Band bottom of a rectangular array of quantum dots with plane group p2mg

A particle in the infinite continuum has H = −∇²/(4π²) + V. The cell is spanned by perpendicular vectors of lengths 1 and 1.25. With centres in fractional coordinates, V = −2.5 in discs of radius 0.21 centred at (1/4, 0.2) and (3/4, 0.8); V = −2.5 in discs of radius 0.1 centred at (1/4, 3/4) and (3/4, 1/4); and V = 0 elsewhere. Bound its least energy E₀.

Bounds are rounded outwards (lower ones down, upper ones up), and each term in a sum's upper bound is rounded up. Percentage widths come from the printed numbers.

The discs fill f = 2×π×0.21²/1.25 ≈ 0.22167 and 2×π×0.1²/1.25 ≈ 0.050265 of the cell. So ⟨V⟩ ≈ −0.67984, its variance is σ² ≈ 1.2374, and −2.5 ≤ E₀ ≤ −0.679. Wave vectors are listed in the reciprocal basis, so exp(2πi G·r) is periodic for integers G = (h, j), and |G|² = h² + 0.64j². The ground state is periodic, and every wave but the constant has kinetic energy t = |G|² ≥ 0.64. Temple's bound fails, since 0.64 − 2.5 doesn't exceed ⟨V⟩. Capping all those t at 0.64 lowers H to 0.64 + V minus 0.64 times the projector on the constant. So E is a lower bound if 0.64 + V − E is positive, with harmonic mean at least 0.64. At E = −2.071 that mean is 1/(0.22167/0.211 + 0.050265/0.211 + 0.728065/2.711) ≈ 0.6421.

The Fourier coefficients are V(G) = Σ V f F S, where F = 2J₁(x)/x at x = 2π|G| × radius, and S is the mean of exp(−2πi G·r) over the centres. Let w sum |V(G)|² over a set of equivalent G, so that by Parseval the w total σ². Among the first shells, it vanishes for (1, 0). Off the constant, H ≥ t − 2.5, so by the Schur complement any E below −1.86 with Σ w/(t − 2.5 − E) ≤ ⟨V⟩ − E is a lower bound. Try E = −1.92, with F and w calculated from unrounded values:

G | count | t | x | F | S | w | w/(t − 0.58) ≤
(0, 1) | 2 | 0.64 | 1.06, 0.50 | 0.867, 0.969 | 0.309, 0 | 0.04409 | 0.7349
(1, 1) | 4 | 1.64 | 1.69, 0.80 | 0.683, 0.921 | −0.951, 1 | 0.2387 | 0.2252
(0, 2) | 2 | 2.56 | 2.11, 1.01 | 0.537, 0.879 | −0.809, −1 | 0.2468 | 0.1247
(1, 2) | 4 | 3.56 | 2.49, 1.19 | 0.401, 0.834 | −0.588, 0 | 0.06838 | 0.0230
(2, 0) | 2 | 4 | 2.64, 1.26 | 0.348, 0.815 | −1, −1 | 0.1747 | 0.0511
(2, 1) | 4 | 4.64 | 2.84, 1.35 | 0.278, 0.788 | −0.309, 0 | 0.00909 | 0.0023
(0, 3) | 2 | 5.76 | 3.17, 1.51 | 0.173, 0.741 | −0.809, 0 | 0.0121 | 0.0024

The remaining 0.4435, or 36% of σ², has t ≥ 6.56 and adds at most 0.0742. The total, 1.2378, is under ⟨V⟩ − E ≥ 1.2401, so E₀ ≥ −1.92, which beats −2.071.

Now keep all waves below t = Λ, and write [g] for a function's matrix in them. Schur's bound subtracts ([V²] − [V]²)/(Λ − 2.5 − E) from [V]. Capping the kinetic energy at Λ replaces [V] by [1/(Λ + V − E)]⁻¹ − Λ + E, since a positive g is at least [1/g]⁻¹. Either way, E is a lower bound if t plus that matrix has no eigenvalue below E.

waves | Λ | Ritz (upper) | Schur | capped | width/(⟨V⟩ − E₀) | time
1 | 0.640 | −0.67 | −2.53 | −2.08 | 267% | 3 ms
9 | 2.56 | −0.95 | −1.66 | −1.40 | 85% | 4 ms
23 | 6.56 | −1.181 | −1.268 | −1.248 | 13% | 4 ms
71 | 18.6 | −1.202 | −1.219 | −1.217 | 2.8% | 11 ms
199 | 51.6 | −1.2073 | −1.2102 | −1.2101 | 0.53% | 51 ms
603 | 153 | −1.20807 | −1.20862 | −1.20861 | 0.10% | 0.5 s

So −1.20861 ≤ E₀ ≤ −1.20807. From 71 waves on, the width falls about as Λ^−1.6. The Ritz state has kinetic energy 0.54, and 69% and 1.4% of its weight in the two sets of discs, which fill 22% and 5.0%.

Second-order perturbation theory has Σw/t ≈ 0.0689 + 0.1455 + 0.0964 + 0.0192 + 0.0437 + 0.0020 + 0.0021, plus at most 0.0677. Its energy, in [−1.126, −1.057], is provably too high.

At other strengths:

V scaled by | ⟨V⟩ | capped, one wave | E₀ from 199 waves
−1 | 0.680 | 0.145 | [0.4069, 0.4086]
0.25 | −0.170 | −0.323 | [−0.1982, −0.1979]
1 | −0.680 | −2.071 | [−1.2101, −1.2073]
4 | −2.719 | −9.543 | [−7.889, −7.867]